A polyomino of 13 squares in the magnetic field B = 1.5

· · ■ · ·
■ ■ ■ ■ ■
■ ■ ■ ■ ■
· ■ ■ · ·

These unit squares have the origin at the picture's lower left corner. Bound the lowest eigenvalue λ₁ of the continuum (−i∇ − A)², with curl A = B and hard walls.

Bounds, including that on |A|, are rounded outwards (lower ones down, upper ones up). Percentages come from the printed bounds.

The flux is 1.5×13/2π = 3.10 quanta. Take A = B(−0.6y + 1.2, 0.4x − 0.9).

hull corner | A/B | squared
(5, 1) | (0.6, 1.1) | 1.57
(5, 3) | (−0.6, 1.1) | 1.57
(3, 4) | (−1.2, 0.3) | 1.53
(2, 4) | (−1.2, −0.1) | 1.45
(0, 3) | (−0.6, −0.9) | 1.17
(0, 1) | (0.6, −0.9) | 1.17
(1, 0) | (1.2, −0.5) | 1.69
(3, 0) | (1.2, 0.3) | 1.53

So |A| ≤ 1.3B, and by the triangle inequality no √λₙ moves faster than 1.3 per unit of B. If the bound so carried for level n exceeds Ritz value n − 1, Lehmann–Goerisch restores tight lower bounds below n. Each step thus spends at least one level. At B = 0, where Lehmann–Goerisch starts the chain from Liu's bound on a higher level, 2.1054 ≤ λ₁ ≤ 2.1058. Each row carries one bound to the next field, checks it against the Ritz value below it, and encloses λ₁ there.

at the old B | new B | carried bound | Ritz | λ₁
λ₁₉ ≥ 24.35 | 0.11 | (√24.35 − 0.143)² ≥ 22.95 | λ₁₈ ≤ 22.68 | 2.107 to 2.108
λ₁₇ ≥ 22.35 | 0.17 | (√22.35 − 0.078)² ≥ 21.61 | λ₁₆ ≤ 21.44 | 2.109 to 2.111
λ₁₆ ≥ 21.32 | 0.28 | (√21.32 − 0.143)² ≥ 20.01 | λ₁₅ ≤ 19.84 | 2.117 to 2.118
λ₁₅ ≥ 19.82 | 0.32 | (√19.82 − 0.052)² ≥ 19.35 | λ₁₄ ≤ 19.23 | 2.120 to 2.121
λ₁₄ ≥ 19.09 | 0.53 | (√19.09 − 0.273)² ≥ 16.77 | λ₁₃ ≤ 16.69 | 2.147 to 2.148
λ₁₃ ≥ 16.61 | 0.59 | (√16.61 − 0.078)² ≥ 15.98 | λ₁₂ ≤ 15.89 | 2.157 to 2.158
λ₁₂ ≥ 15.79 | 0.65 | (√15.79 − 0.078)² ≥ 15.17 | λ₁₁ ≤ 15.07 | 2.168 to 2.169
λ₁₁ ≥ 15.00 | 0.72 | (√15.00 − 0.091)² ≥ 14.30 | λ₁₀ ≤ 14.19 | 2.182 to 2.183
λ₁₀ ≥ 14.10 | 0.89 | (√14.10 − 0.221)² ≥ 12.48 | λ₉ ≤ 12.42 | 2.222 to 2.224
λ₉ ≥ 12.33 | 0.93 | (√12.33 − 0.052)² ≥ 11.96 | λ₈ ≤ 11.84 | 2.233 to 2.234
λ₈ ≥ 11.80 | 1.03 | (√11.80 − 0.13)² ≥ 10.92 | λ₇ ≤ 10.84 | 2.262 to 2.263
λ₇ ≥ 10.76 | 1.19 | (√10.76 − 0.208)² ≥ 9.438 | λ₆ ≤ 9.346 | 2.313 to 2.315
λ₆ ≥ 9.266 | 1.3 | (√9.266 − 0.143)² ≥ 8.415 | λ₅ ≤ 8.288 | 2.353 to 2.354
λ₅ ≥ 8.244 | 1.5 | (√8.244 − 0.26)² ≥ 6.818 | λ₄ ≤ 6.425 | 2.43362 to 2.43401

After 14 steps with 1766 quintic functions (7.4 s), 2.43362 ≤ λ₁ ≤ 2.43401, a width of 0.12% of the magnetic shift, which is about 2.43401 − 2.1054 = 0.32861. Also 3.728 ≤ λ₂ ≤ 3.729 and 5.106 ≤ λ₃ ≤ 5.108. The Landau bound λ₁ ≥ B reaches 62% of λ₁, and the diamagnetic bound, which is the field-free 2.1054, reaches 86%. Uncertified, the field-free state has the position covariance C ≈ [0.539, 0.048; 0.048, 0.261], so its shift B² det C/tr C ≈ 0.389 in the best linear gauge is 1.18 times the true one.